Ground-state energy in 4 dimensions of jellium with the inverse-cube repulsion 1/r³

Identical classical particles lie in 4 dimensions at mean density 1, with the pair energy v(r) = 1/r³. A uniform neutralizing background removes the k = 0 Fourier component. Bound e₀, the infimum of the energy per particle e over all periodic configurations, with any cell and any number of particles in it.

Bounds are rounded outwards (lower ones down, upper ones up). Gaps come from the printed bounds.

The potential is a mixture of Gaussians, v = ∫ exp(−τr²) dμ with dμ = τ^(1/2) dτ/Γ(3/2). Each is positive and has a positive transform, so it contributes at least the larger of 0 and [(π/τ)² − 1]/2, before the background is subtracted. So split v at τ = π into the narrow part s = Γ(3/2, πr²)/(Γ(3/2) r³) and the wide part w, with ŵ(k) = ∫₀^π (π/τ)² exp(−π²k²/τ) dμ. Poisson summation gives
e = b + ½ Σ n s(r) + ½ Σ m ŵ(k),
where n is the mean number of partners at distance r, m ≥ 0 is the Bragg intensity at |k| > 0 (1 for each reciprocal vector of a lattice), and transforms use exp(−2πik·x). Both sums are nonnegative, as in Onsager's argument, so e₀ ≥ b = [−ŝ(0) − w(0)]/2 ≈ (−12.566371 − 4.18879)/2, which rounds down to −8.37759.

Crystals, with both sums taken over all shells and their tails bounded:
crystal | first two r (n) | ½ Σ n s | first two k (m) | ½ Σ m ŵ | e, at most
D₄ | 1.189 (24), 1.682 (24) | 0.22139 | 1.189 (24), 1.682 (24) | 0.18337 | −7.9728
A₄ | 1.156 (20), 1.636 (30) | 0.2507 | 1.094 (10), 1.34 (20) | 0.2130 | −7.9138
A₄* | 1.094 (10), 1.34 (20) | 0.2619 | 1.156 (20), 1.636 (30) | 0.2059 | −7.9097
ℤ⁴ | 1 (8), 1.414 (24) | 0.4195 | 1 (8), 1.414 (24) | 0.3281 | −7.6299

The sums can't both be small. For any radial Schwartz function g, Σ n g(r) − Σ m ĝ(k) = ĝ(0) − g(0), so g ≤ s and ĝ ≥ −ŵ give Cohn and Kumar's bound e₀ ≥ b + [ĝ(0) − g(0)]/2. One shell, the same in r and k, satisfies this identity for every cubic in x = πr² times e⁻ˣ if x² − 6x + 6 = 0 and n = m = eˣ/(x − 1). The larger root is x = 4.732, so r = 1.2273 and n = 30.42. A cubic can thus gain at most (30.42/2)(0.01283 + 0.01073), which rounds up to 0.359. With x = πr² and y = πk², the transform takes x, x², x³ times e⁻ˣ to 2 − y, 6 − 6y + y², 24 − 36y + 12y² − y³ times e⁻ʸ. So
g = (−0.1745 + 0.1275x + 0.2441x² − 0.04194x³) e⁻ˣ has
ĝ = (0.53854 − 0.08226y − 0.25918y² + 0.04194y³) e⁻ʸ.
Interval arithmetic proves both inequalities for this pair, which gains 0.35652: e₀ ≥ −8.022.

Optimized polynomials, verified in the same way. Gaps are relative to the correlation energy, 7.973, by which the upper bound undercuts the 0 of uncorrelated particles. The shells (uncertified) are the first with a weight over 0.001 in the relaxed optimum, the cheapest n, m ≥ 0 that obey Poisson's formula to that degree. No configuration need have them.
degree | r (n) | k (m) | lower bound | gap | seconds
3 | 1.227 (30.4) | 1.227 (30.4) | −8.0193 | 0.58% | 0.04
7 | 1.207 (26.9), 1.938 (101) | 1.207 (26.9), 1.938 (101) | −7.9930 | 0.25% | 0.06
11 | 1.204 (26.5), 1.904 (83.1) | 1.204 (26.5), 1.904 (83.1) | −7.9905 | 0.22% | 0.09
19 | 1.204 (26.4), 1.891 (76.1) | 1.204 (26.4), 1.891 (76.1) | −7.9898 | 0.21% | 0.1
31 | 1.204 (26.4), 1.89 (75.7) | 1.204 (26.4), 1.89 (75.7) | −7.9897 | 0.21% | 0.2
So −7.9897 ≤ e₀ ≤ −7.9728.

On the D₄ crystal, the slack n (s − g)/2 or m (ŵ + ĝ)/2 of the last g is shared as 4.8% at r = 1.189, 38.9% at r = 1.682, 6.7% at r = 2.06, 4.4% at k = 1.189, 37.8% at k = 1.682, 6.6% at k = 2.06 and 0.8% farther out.

With the g of degree 31, Σ n (s − g) is at most twice the gap of 0.0169 in any configuration at least as good as the best crystal here. For r ≤ 0.95, s − g ≥ 0.074, so a particle averages at most 0.46 partners there, where an ideal gas has 4.0.